Is the CCSD density matrix that of any state? 1-borylbutadiene (C₄H₇B) with B–C4 at 2.2 Å, (8e, 9o)

The model geometry is planar Cs, with these bond lengths in Å: C1–C2 1.33; C2–C3 1.44; C3–C4 1.35; B–C4 1.53; C1–H1 1.08; C1–H2 1.08; C2–H3 1.08; C3–H4 1.08; C4–H5 1.09; B–H6 1.17; B–H7 1.17. Angles: C4–C3–C2 125°, C1–C2–C3 123°, B–C4–C3 124°, H4–C3–C2 116°, H3–C2–C3 116°, H5–C4–C3 116°, H1–C1–C2 121°, H2–C1–C2 122°, H6–B–C4 120°, H7–B–C4 120°. Dihedrals: C4–C3–C2–C1 180°, B–C4–C3–C2 180°, H1–C1–C2–C3 0°, H6–B–C4–C3 0°. From there B–C4 is set to 2.2 Å, the pieces moving rigidly. H is the Coulomb Hamiltonian of 8 electrons in the 9 natural orbitals of a ¹A′ CASSCF/6-31G solution, with 14 inner orbitals (14 a′) kept full. This finite model is defined by its integrals in double precision, and its lower bounds say nothing about the continuum.

Orbitals (Cs labels; main atomic weights; outer means beyond the valence shells):
1 (a′): σ(C1–H2); H2 1s 44%, C1 2p 41%
2 (a″): π(C–C); C2 2p 36%, C3 2p 29%, C1 2p 22%
3 (a′): σ(B–C4); C4 2p 41%, B 2p 34%
4 (a″): π(C1–C2, C3–C4); C4 2p 37%, C1 2p 29%, C3 2p 20%
5 (a″): π*(C1–C2, C3–C4); C4 2p 34%, C1 2p 31%, C3 2p 19%
6 (a′): σ*(B–C4); B 2p 39%, C4 2p 29%, B 2s 16%
7 (a″): π*(C–C); C2 2p 35%, C3 2p 32%, C1 2p 18%
8 (a′): σ*(C1–H2); H2 1s 54%, C1 2p 26%
9 (a″): partly outer

The determinant Φ with occupations |222200000⟩ lies at −180.0155 hartree. E is H's lowest singlet eigenvalue, in millihartree (mEh) from there, and −E will be called the correlation energy. Which positivity conditions do the CCSD moments break, and does that take the CCSD energy below E?

Energy bounds are rounded outwards (lower ones down, upper ones up), and the Hartree–Fock, MP2, CCSD and CCSD(T) energies towards E. The bounds' gaps, and the percentages that follow, come from the printed numbers.

⟨H⟩ is linear in the one- and two-electron density matrices (the moments), so its minimum under conditions that every state obeys is a lower bound, here certified in interval arithmetic. The minimizing moments are called the optimum. With annihilators a, occupations n = a†a and their total N, ⟨B†B⟩ ≥ 0 for any linear combination B of monomials aa (D), a†a† (Q) or a†a (G). For aaa (T1) or a†aa (T2), the three-electron terms cancel in ⟨B†B + BB†⟩ ≥ 0. The moments are spin-invariant, and obey the sum rules ⟨X(N − 8)⟩ = ⟨XS_z⟩ = 0 for X = 1 or a†a.

Full CI (2,676 ¹A′ functions) gives a state Ψ with the leading weights |222200000⟩ 0.861, |212110100⟩ 0.034, |222020000⟩ 0.033, |220202000⟩ 0.027, |022200020⟩ 0.0071, |202220000⟩ 0.0064. Ψ proves E ≤ −118.194 and is numerically exact, so a lower bound's gap to that is its own slack. MP2, CCSD (iterated from the CISD amplitudes) and CCSD(T) are floating-point values for the same H, on the restricted Hartree–Fock solution that Φ relaxes to. Its HOMO–LUMO gap is 0.47 hartree. In mEh from Φ, it lies at −0.639, MP2 at −73.460, CCSD at −117.067 and CCSD(T) at −117.947.

The CCSD moments are symmetrized matrix elements between its left (Λ) and right states. They obey the sum rules and give its energy, but since the two states differ, squares need not be positive. Like the optima, they are uncertified. In this selection, n with no arrow counts both spins, and S is an orbital's spin.
rounded mean of | Ψ | CCSD | DQG+T1+T2 | DQG
n₁ | 1.981 | 1.981 | 1.981 | 1.979
n₂ | 1.929 | 1.931 | 1.929 | 1.929
n₃ | 1.928 | 1.928 | 1.927 | 1.920
n₄ | 1.870 | 1.874 | 1.870 | 1.857
n₅ | 0.131 | 0.127 | 0.131 | 0.138
n₆ | 0.072 | 0.071 | 0.072 | 0.078
n₇ | 0.065 | 0.063 | 0.065 | 0.070
n₈ | 0.019 | 0.019 | 0.019 | 0.021
n₉ | 0.006 | 0.005 | 0.006 | 0.008
a†₅↑a†₅↓a₄↓a₄↑ | −0.180 | −0.179 | −0.180 | −0.191
a†₆↑a†₆↓a₃↓a₃↑ | −0.171 | −0.172 | −0.171 | −0.180
a†₈↑a†₈↓a₁↓a₁↑ | −0.090 | −0.090 | −0.090 | −0.095
S₅·S₇ | −0.025 | −0.026 | −0.025 | −0.018
S₂·S₄ | −0.025 | −0.025 | −0.025 | −0.017

An eigenvalue is the least value of a condition's mean square over B with coefficients of norm 1. For the CCSD moments:
condition | eigenvalue | its operator B
D | −0.00032 | 0.84 a₇↓a₇↑ − 0.33 a₆↓a₆↑ + 0.28 a₇↓a₅↑ − 0.28 a₇↑a₅↓ + 0.11 a₉↓a₉↑ + …
Q | −0.00025 | 0.88 a†₂↑a†₂↓ − 0.26 a†₄↑a†₄↓ + 0.22 a†₃↑a†₃↓ − 0.21 a†₂↑a†₄↓ + 0.21 a†₂↓a†₄↑ + …
G | −0.00044 | 0.43 a†₄↑a₇↑ − 0.43 a†₄↓a₇↓ + 0.39 a†₂↑a₅↑ − 0.39 a†₂↓a₅↓ − 0.36 a†₃↑a₆↑ + …
T1 | −0.00026 | 0.74 a₉↑a₃↓a₃↑ + 0.34 a₉↑a₄↑a₂↓ − 0.26 a₉↑a₂↓a₂↑ − 0.26 a₉↑a₄↓a₂↑ − 0.24 a₉↑a₄↓a₄↑ + …
T2 | −0.0013 | 0.35 n₅↓a₄↑ + 0.33 n₇↑a₄↑ + 0.32 n₅↑a₄↑ + 0.30 n₇↓a₄↑ + 0.29 a†₇↓a₅↓a₂↑ + …

CCSD violates D, for example on orbitals 2 [π(C–C)], 5 [π*(C1–C2, C3–C4)] and 7 [π*(C–C)]. Take B₁ = a₂↓a₂↑, B₂ = a₅↓a₅↑ and B₃ = a₇↓a₇↑.
rounded mean of | Ψ | CCSD
B₁†B₁ = n₂↑n₂↓ | 0.94519 | 0.94571
B₂†B₂ = n₅↑n₅↓ | 0.04348 | 0.04165
B₃†B₃ = n₇↑n₇↓ | 0.01291 | 0.01203
B₁†B₂ = a†₂↑a†₂↓a₅↓a₅↑ | −0.08011 | −0.07786
B₁†B₃ = a†₂↑a†₂↓a₇↓a₇↑ | −0.08506 | −0.08690
B₂†B₃ = a†₅↑a†₅↓a₇↓a₇↑ | 0.01909 | 0.01947
For B = B₁ − 5B₂ + 14B₃, the last column gives ⟨B†B⟩ = 0.94571 + 25×0.04165 + 196×0.01203 + 10×0.07786 − 28×0.08690 − 140×0.01947 = −0.03556, against 0.30937 in Ψ.

CCSD violates Q, for example on orbitals 2 [π(C–C)], 4 [π(C1–C2, C3–C4)], 5 [π*(C1–C2, C3–C4)], 7 [π*(C–C)] and 9 [partly outer]. Take B₁ = a†₅↑a†₉↑, B₂ = a†₅↑a†₇↑ and B₃ = a†₂↑a†₄↑.
rounded mean of | Ψ | CCSD
B₁†B₁ = (1−n₅↑)(1−n₉↑) = 1 − n₅↑ − n₉↑ + n₅↑n₉↑ | 0.931989 | 0.933945
B₂†B₂ = (1−n₅↑)(1−n₇↑) = 1 − n₅↑ − n₇↑ + n₅↑n₇↑ | 0.904876 | 0.905396
B₃†B₃ = (1−n₂↑)(1−n₄↑) = 1 − n₂↑ − n₄↑ + n₂↑n₄↑ | 0.002621 | 0.000733
B₁†B₂ = −(1 − n₅↑)a†₇↑a₉↑ | −0.000140 | −0.000175
B₁†B₃ = a₉↑a₅↑a†₂↑a†₄↑ = a†₂↑a†₄↑a₉↑a₅↑ | 0.005808 | 0.005641
B₂†B₃ = a₇↑a₅↑a†₂↑a†₄↑ = a†₂↑a†₄↑a₇↑a₅↑ | −0.025176 | −0.025584
For B = B₁ − 4B₂ − 130B₃, the last column gives ⟨B†B⟩ = 0.933945 + 16×0.905396 + 16900×0.000733 + 8×0.000175 − 260×0.005641 − 1040×0.025584 = −0.264639, against 32.012905 in Ψ.

The lower bounds L are:
conditions | L | gap over −E | seconds
DQ | −1715.775 | 1352% | 0.6
DQG | −126.969 | 7.4% | 1.0
DQG+T1 | −120.603 | 2.0% | 2.6
DQG+T1+T2 | −118.507 | 0.26% | 25
Each comes with an identity ⟨H⟩ − L = a sum of squares, which holds for any moments that obey the sum rules. Split by condition, the certificates found give, in mEh:
certificate | moments | D | Q | G | T1 | T2 | rounding | ⟨H⟩ − L
DQ | Ψ | 1077.774 | 519.806 | – | – | – | 0.001 | 1597.581
DQ | CCSD | 1080.112 | 518.596 | – | – | – | 0.000 | 1598.708
DQG | Ψ | 2.180 | 0.703 | 5.890 | – | – | 0.002 | 8.775
DQG | CCSD | 2.296 | 0.734 | 6.873 | – | – | −0.001 | 9.902
DQG+T1 | Ψ | 0.316 | 0.026 | 1.145 | 0.920 | – | 0.002 | 2.409
DQG+T1 | CCSD | 0.372 | 0.045 | 2.247 | 0.872 | – | 0.000 | 3.536
DQG+T1+T2 | Ψ | 0.017 | 0.003 | 0.056 | 0.002 | 0.234 | 0.001 | 0.313
DQG+T1+T2 | CCSD | 0.039 | 0.006 | 0.154 | 0.002 | 1.240 | −0.001 | 1.440

CCSD is at least 1.127 mEh above E (about 0.95% of −E), although no state has its moments. CCSD(T) is at least 0.247 mEh above E (about 0.21% of −E). MP2 is at least 44.734 mEh above E (about 38% of −E).